A three-state model of the C2–Cl3 π bond order in vinyl chloride, bounded by hand

Vinyl chloride, C₂H₃Cl, is the planar all-trans zigzag CH₂–CH–Cl, numbered 1 to 3 in that order. Its chain bonds lie in the yz plane at ±30° to +y, with the even atoms towards +z, and all its angles are 120°. It has C1–C2 = 1.34, C2–Cl3 = 1.74 and C–H = 1.09 Å. Take the Coulomb Hamiltonian Ĥ of 4 π electrons (28 more are frozen) in 3 orbitals: π₁² π₂² of Hartree–Fock (RHF) in cc-pVDZ, and the virtual π combination closest to the STO-3G space. A is the C2–Cl3 π bond order, ½(u†v + v†u) summed over spin, for their atomic p_x orbitals u and v. Atomic orbitals are the valence STO-3G functions, projected on the active orbitals and Löwdin-orthogonalized.

Keep only the RHF determinant Φ and the normalized parts π₂² → π₃² of ĤΦ and π₂ → π₃ of AΦ. In that order, rounding defines a finite model. With rows separated by semicolons, the energy above Φ's, in 0.01 Eh, is
H = [0, 11, 0; 11, 74, 2; 0, 2, 44],
and A = 0.202 + 0.01B, with
B = [0, 0, 32; 0, 38, 32; 32, 32, 19].
Enclose ⟨B⟩ in the lowest eigenvector ψ of H, whose eigenvalue is E₀. Bounds are rounded outwards.

The bounds on s² and 2sΔ, and the second proof's energy U, are rounded up before they are used. Widths and the percentage come from the printed numbers.

Without its first row and column, H has Gershgorin discs that start at 74 − 2 = 72 and 44 − 2 = 42. By interlacing, its second eigenvalue is at least β = 42. The discs of B give −45 ≤ B ≤ 83. A trial vector with mean energy U and variance σ² is within an angle of ψ whose sine s obeys s² ≤ σ²/(σ² + (β − U)²). If B has mean b and variance Δ² in it, splitting ψ along and across it gives b − 2sΔ − s²(b + 45) ≤ ⟨B⟩ ≤ b + 2sΔ + s²(83 − b).

Φ itself has U = b = 0, σ² = 11² = 121 and Δ² = 32² = 1024. So s² ≤ 121/(121 + 42²) ≈ 0.0642, 2sΔ ≤ 16.3, and ⟨B⟩ lies in [−20, 22].

First-order perturbation theory gives (1, −11/74, 0/44), and 20 times that rounds to v = (20, −3, 0). Then v·v = 409, Hv = (−33, −2, −6) and Bv = (0, −114, 544), so U = −654/409 ≈ −1.599022, σ² = 1129/409 − U² ≈ 0.20352, b = 342/409 ≈ 0.836 and Δ² = 308932/409 − b² ≈ 754.6. So s² ≤ 0.20352/(0.20352 + 43.599²) ≈ 0.000108, 2sΔ ≤ 0.571, and ⟨B⟩ lies in [0.2, 1.5].

Correcting each entry but the first by its residual over H_ii − U gives (20, −3 + 6.8/75.6, 6/45.6), and 5 times that rounds to v = (100, −15, 1). Then v·v = 10226, Hv = (−165, −8, 14) and Bv = (32, −538, 2739), so U = −16366/10226 ≈ −1.600430, σ² = 27485/10226 − U² ≈ 0.12638, b = 14009/10226 ≈ 1.370 and Δ² = 7792589/10226 − b² ≈ 760.2. So s² ≤ 0.12638/(0.12638 + 43.6²) ≈ 6.65×10⁻⁵, 2sΔ ≤ 0.450, and ⟨B⟩ lies in [0.91, 1.83].

Correcting each entry but the first by its residual over H_ii − U gives (100, −15 + 32/75.6, 1 − 15.6/45.6), and 5 times that rounds to v = (500, −73, 3). Then v·v = 255338, Hv = (−803, 104, −14) and Bv = (96, −2678, 13721), so U = −409134/255338 ≈ −1.60232320, σ² = 655821/255338 − U² ≈ 0.0010030, b = 284657/255338 ≈ 1.115 and Δ² = 195446741/255338 − b² ≈ 764.2. So s² ≤ 0.0010030/(0.0010030 + 43.602²) ≈ 5.28×10⁻⁷, 2sΔ ≤ 0.0402, and ⟨B⟩ lies in [1.074, 1.156].

A second proof needs no gap. If H + λB − L is positive, its mean in ψ gives λ⟨B⟩ ≥ L − E₀ ≥ L − U, with U = −1.60232 from the last v. Each L is just under the lowest eigenvalue of H + λB, found numerically, at the best of 12 round λ of each sign. For λ = 0.001 and L = −1.60123 that matrix is [1.60123, 11, 0.032; 11, 75.63923, 2.032; 0.032, 2.032, 45.62023]. Eliminating from the last row up, exactly but shown rounded, leaves [1.601208, 10.998575; 10.998575, 75.548721], and finally 1.601208 − 10.998575²/75.548721 ≈ 7×10⁻⁶. All pivots are positive, so ⟨B⟩ ≥ (−1.60123 + 1.60232)/0.001 = 1.09.

For λ = −0.001 and L = −1.6035 that matrix is [1.6035, 11, −0.032; 11, 75.5655, 1.968; −0.032, 1.968, 45.5845]. Eliminating from the last row up, exactly but shown rounded, leaves [1.603478, 11.001382; 11.001382, 75.480536], and finally 1.603478 − 11.001382²/75.480536 ≈ 1×10⁻⁵. All pivots are positive, so ⟨B⟩ ≤ (−1.6035 + 1.60232)/(−0.001) = 1.18.

The two intervals are about equally wide. Together they put ⟨B⟩ in [1.09, 1.156], and this model's ⟨A⟩ in [0.2129, 0.21356]. Diagonalization (uncertified) gives E₀ = −1.60234, a second eigenvalue of 43.9 against β = 42, and ⟨B⟩ = 1.132, of whose size the width is 5.8%. With all ¹A′ states of these orbitals, ⟨A⟩ would be 0.195; the bounds cover neither the truncation nor the rounding.